Bosons with frustrated hopping on the anisotropic triangular lattice at filling 1

Each site of the infinite anisotropic triangular lattice (parallel chains, joined by zigzag bonds) holds any number of bosons, n = b†b. A site has 2 chain bonds and 4 zigzag bonds.
H = Σ_chain K_ij + 3 Σ_zigzag K_ij + Σ u_i, with K_ij = b_i†b_j + h.c. and u = 30n(n − 1).
Bound e, the lowest energy per site at mean density ⟨n⟩ = 1.

Bounds and percentage ranges are rounded outwards (lower ends down, upper ends up). Gaps and other percentages come from the printed numbers.

Anderson's bound writes H as a sum of overlapping cluster Hamiltonians h, each at least its lowest level. A chemical potential handles the density: replacing u by v = u − 3n shifts e by −3. Each h conserves N = Σ n, so small N can be diagonalized (levels at or near the minimum are rounded down, to certified floors). For the tail of large N, h is bounded by a sum of one-site floors, since ±K_ij ≤ n_i + n_j.
A chain bond has h = K₁₂ + (1/14)(v₁ + v₂). On |0, 2⟩, |1, 1⟩, |2, 0⟩ it is [27/7, √2, 0; √2, −3/7, √2; 0, √2, 27/7]. For N = 0…2 the lowest levels are 0, −1.214, −1.2169. For whole n the floor is (15/7)n² − (47/14)n ≥ 3n − 59/14 on each end, so h ≥ 3N − 59/7, which is at least 0.5714 from N = 3 on.
A zigzag bond has 3 times the h of a chain bond.
So e ≥ 3 − 1.2169 + 2 × (−3.6507) ≥ −5.519.

Trial states bound e from above. The best Gutzwiller product of one-site states that was found has n = 1. On-site energy 0 and hopping 0 give e ≤ 0.000. Products of clusters of 2 sites, holding 1/4 of the zigzag bonds, give −0.297. Those of 3 sites, holding 1/3 of the chain bonds and 1/3 of the zigzag bonds, give −0.391. Those of 4 sites, holding 1/4 of the chain bonds and 1/2 of the zigzag bonds, give −0.586.

In the table, a cluster's bonds first have equal weights within a class, each with its share of its ends. Then each u, n and bond gets its own weight. The chemical potential is optimized for every entry. Sectors up to the listed N are certified one by one. Gaps from the reweighted bounds to −0.586 are relative to T = 1.16, the size of the hopping energy in the cluster product.
clusters | sites | N ≤ | states in the largest sector | e ≥ (equal) | e ≥ (reweighted) | gap | seconds
bonds | 2, 2 | 24 | 25 | −5.519 | −5.519 | 425% | 0.3
pairs of adjacent bonds of one class | 3, 3 | 6 | 28 | −4.209 | −3.971 | 292% | 0.2
triangles | 3 | 12 | 91 | −2.839 | −2.279 | 146% | 0.7
two triangles on one bond | 4, 4 | 12 | 455 | −2.430 | −2.169 | 136% | 5

Once averaged over the lattice's symmetries, a state has the same ⟨n⟩, ⟨u⟩ and ⟨K⟩ throughout each class, and reweighting exploits that. The optimum of the equally weighted two triangles on one bond has these uncertified averages:
part | averages | its best share of the class's u or K
α: 2 sites of degree 2 | ⟨n⟩ = 1.00, ⟨u⟩ = 1.41 | <0.01
β: 2 sites of degree 3 | ⟨n⟩ = 1.00, ⟨u⟩ = 1.94 | 0.05
2 chain bonds α–β | ⟨K⟩ = −0.08 | 0.06
2 zigzag bonds α–β | ⟨K⟩ = −0.80 | 0.03
1 zigzag bond β–β | ⟨K⟩ = −0.49 | 0.03
γ: 2 sites of degree 3 | ⟨n⟩ = 1.00, ⟨u⟩ = 2.30 | 0.22
δ: 2 sites of degree 2 | ⟨n⟩ = 1.00, ⟨u⟩ = 2.74 | 0.73
1 chain bond γ–γ | ⟨K⟩ = 0.37 | 0.94
4 zigzag bonds γ–δ | ⟨K⟩ = −0.83 | 0.94
After reweighting, ⟨u⟩ = 1.44 to 1.76 on sites, ⟨K⟩ = −0.04 on chain bonds and ⟨K⟩ = −0.65 on zigzag bonds. Leaving the weights of n, of u or of the bonds unoptimized gives −2.224, −2.352 or −2.356. With all weights free, also making equivalent sites agree on every P(n) up to n = 4 gives −2.167. Thus −2.167 ≤ e ≤ −0.586, and the Gutzwiller bound is too high by 50% to 187% of T.

With the hopping scaled by s, using reweighted two triangles on one bond:
s | e ≥ | Gutzwiller e ≤ | its largest |⟨b⟩|
1/4 | −0.154 | 0.000 | 0
1/2 | −0.593 | 0.000 | 0
3/4 | −1.278 | 0.000 | 0
5/4 | −3.234 | −0.324 | 0.52
3/2 | −4.499 (limited by the tail) | −1.241 | 0.67
2 | −7.629 | −4.025 | 0.80
As e is concave in s, the true hopping energy at s = 1 is at least (−7.629 + 0.586)/1 = −7.043 and at most (−0.586 + 0.154)/0.75 = −0.576.